Squares of differential operators for a quartic dispersion

(a) On the line, with p = −i d/dx, let H = p⁴ + (1/2)px²p + (1/2)p² + (1/2)x². Enclose E₀, the infimum of ⟨H⟩.
(b) As in (a), with H = p⁴ + (1/2)px²p + (1/2)p² + 2x².
(c) As in (a), with H = p⁴ + (1/2)px²p + (1/2)p² + 6x².

Bounds are rounded outwards (lower ones down, upper ones up). Gaps and percentages come from the rounded numbers as printed.

(a) H is real, so take ψ real. Products are reduced by parts: ∫fψψ′ = −½∫f′ψ², ∫fψ′ψ″ = −½∫f′ψ′² and ∫fψψ″ = ∫(½f″ψ² − fψ′²).

The squares
  ‖ψ″ + (2/5)ψ‖² = ⟨p⁴ − (4/5)p² + 4/25⟩
  (1/2)‖xψ′‖² = ⟨(1/2)px²p⟩
  (13/10)‖ψ′ + (8/13)xψ‖² = ⟨(13/10)p² + (32/65)x² − 4/5⟩
  (1/130)‖xψ‖² = ⟨(1/130)x²⟩
add up to ⟨H − 16/25⟩, so E₀ ≥ 16/25 = 0.64.

Mixing xψ′ into the squares does better:
  ‖ψ″ + (7/10)xψ′ + (17/30)ψ‖² = ⟨p⁴ + (49/100)px²p − (11/6)p² − 17/225⟩
  (1/100)‖xψ′ + (1/3)ψ‖² = ⟨(1/100)px²p − 1/450⟩
  (7/3)‖ψ′ + (16/35)xψ‖² = ⟨(7/3)p² + (256/525)x² − 16/15⟩
  (13/1050)‖xψ‖² = ⟨(13/1050)x²⟩
These add up to ⟨H − 103/90⟩, so E₀ ≥ 103/90 > 1.144.

The state e^(−x²/4) has ⟨p⁴⟩ = 3/16, ⟨px²p⟩ = 3/4, ⟨p²⟩ = 1/4 and ⟨x²⟩ = 1, so E₀ ≤ 3/16 + 3/8 + 1/8 + 1/2 = 19/16 < 1.188.

So 1.144 ≤ E₀ ≤ 1.188, a gap of 4.7% of the height above the least value of H's Weyl symbol (0.931). Numerically (uncertified) E₀ ≈ 1.1814. On the same scale the lower bounds 0.640 and 1.144 miss it by 58% and 4.0%, and the upper by 0.71%.

(b) The squares
  ‖ψ″ + (3/4)ψ‖² = ⟨p⁴ − (3/2)p² + 9/16⟩
  (1/2)‖xψ′‖² = ⟨(1/2)px²p⟩
  2‖ψ′ + xψ‖² = ⟨2p² + 2x² − 2⟩
add up to ⟨H − 23/16⟩, so E₀ ≥ 23/16 > 1.437.

Mixing xψ′ into the squares does better:
  ‖ψ″ + (11/16)xψ′ + (3/4)ψ‖² = ⟨p⁴ + (121/256)px²p − (35/16)p² + 3/64⟩
  (7/256)‖xψ′ − (4/7)ψ‖² = ⟨(7/256)px²p + 11/448⟩
  (43/16)‖ψ′ + (37/43)xψ‖² = ⟨(43/16)p² + (1369/688)x² − 37/16⟩
  (7/688)‖xψ‖² = ⟨(7/688)x²⟩
These add up to ⟨H − 251/112⟩, so E₀ ≥ 251/112 > 2.241.

The state e^(−3x²/8) has ⟨p⁴⟩ = 27/64, ⟨px²p⟩ = 3/4, ⟨p²⟩ = 3/8 and ⟨x²⟩ = 2/3, so E₀ ≤ 27/64 + 3/8 + 3/16 + 4/3 = 445/192 < 2.318.

So 2.241 ≤ E₀ ≤ 2.318, a gap of 3.8% of the height above the least value of H's Weyl symbol (2.05). Numerically (uncertified) E₀ ≈ 2.3024. On the same scale the lower bounds 1.437 and 2.241 miss it by 42% and 3.0%, and the upper by 0.76%.

(c) The squares
  ‖ψ″ + ψ‖² = ⟨p⁴ − 2p² + 1⟩
  (1/2)‖xψ′‖² = ⟨(1/2)px²p⟩
  (5/2)‖ψ′ + (38/25)xψ‖² = ⟨(5/2)p² + (722/125)x² − 19/5⟩
  (28/125)‖xψ‖² = ⟨(28/125)x²⟩
add up to ⟨H − 14/5⟩, so E₀ ≥ 14/5 = 2.8.

Mixing xψ′ into the squares does better:
  ‖ψ″ + (2/3)xψ′ + ψ‖² = ⟨p⁴ + (4/9)px²p − (8/3)p² + 1/3⟩
  (1/18)‖xψ′‖² = ⟨(1/18)px²p⟩
  (19/6)‖ψ′ + (26/19)xψ‖² = ⟨(19/6)p² + (338/57)x² − 13/3⟩
  (4/57)‖xψ‖² = ⟨(4/57)x²⟩
These add up to ⟨H − 4⟩, so E₀ ≥ 4.

The state e^(−2x²/3) has ⟨p⁴⟩ = 4/3, ⟨px²p⟩ = 3/4, ⟨p²⟩ = 2/3 and ⟨x²⟩ = 3/8, so E₀ ≤ 4/3 + 3/8 + 1/3 + 9/4 = 103/24 < 4.292.

So 4.000 ≤ E₀ ≤ 4.292, a gap of 7.3% of the height above the least value of H's Weyl symbol (3.98). Numerically (uncertified) E₀ ≈ 4.2321. On the same scale the lower bounds 2.800 and 4.000 miss it by 36% and 5.8%, and the upper by 1.5%.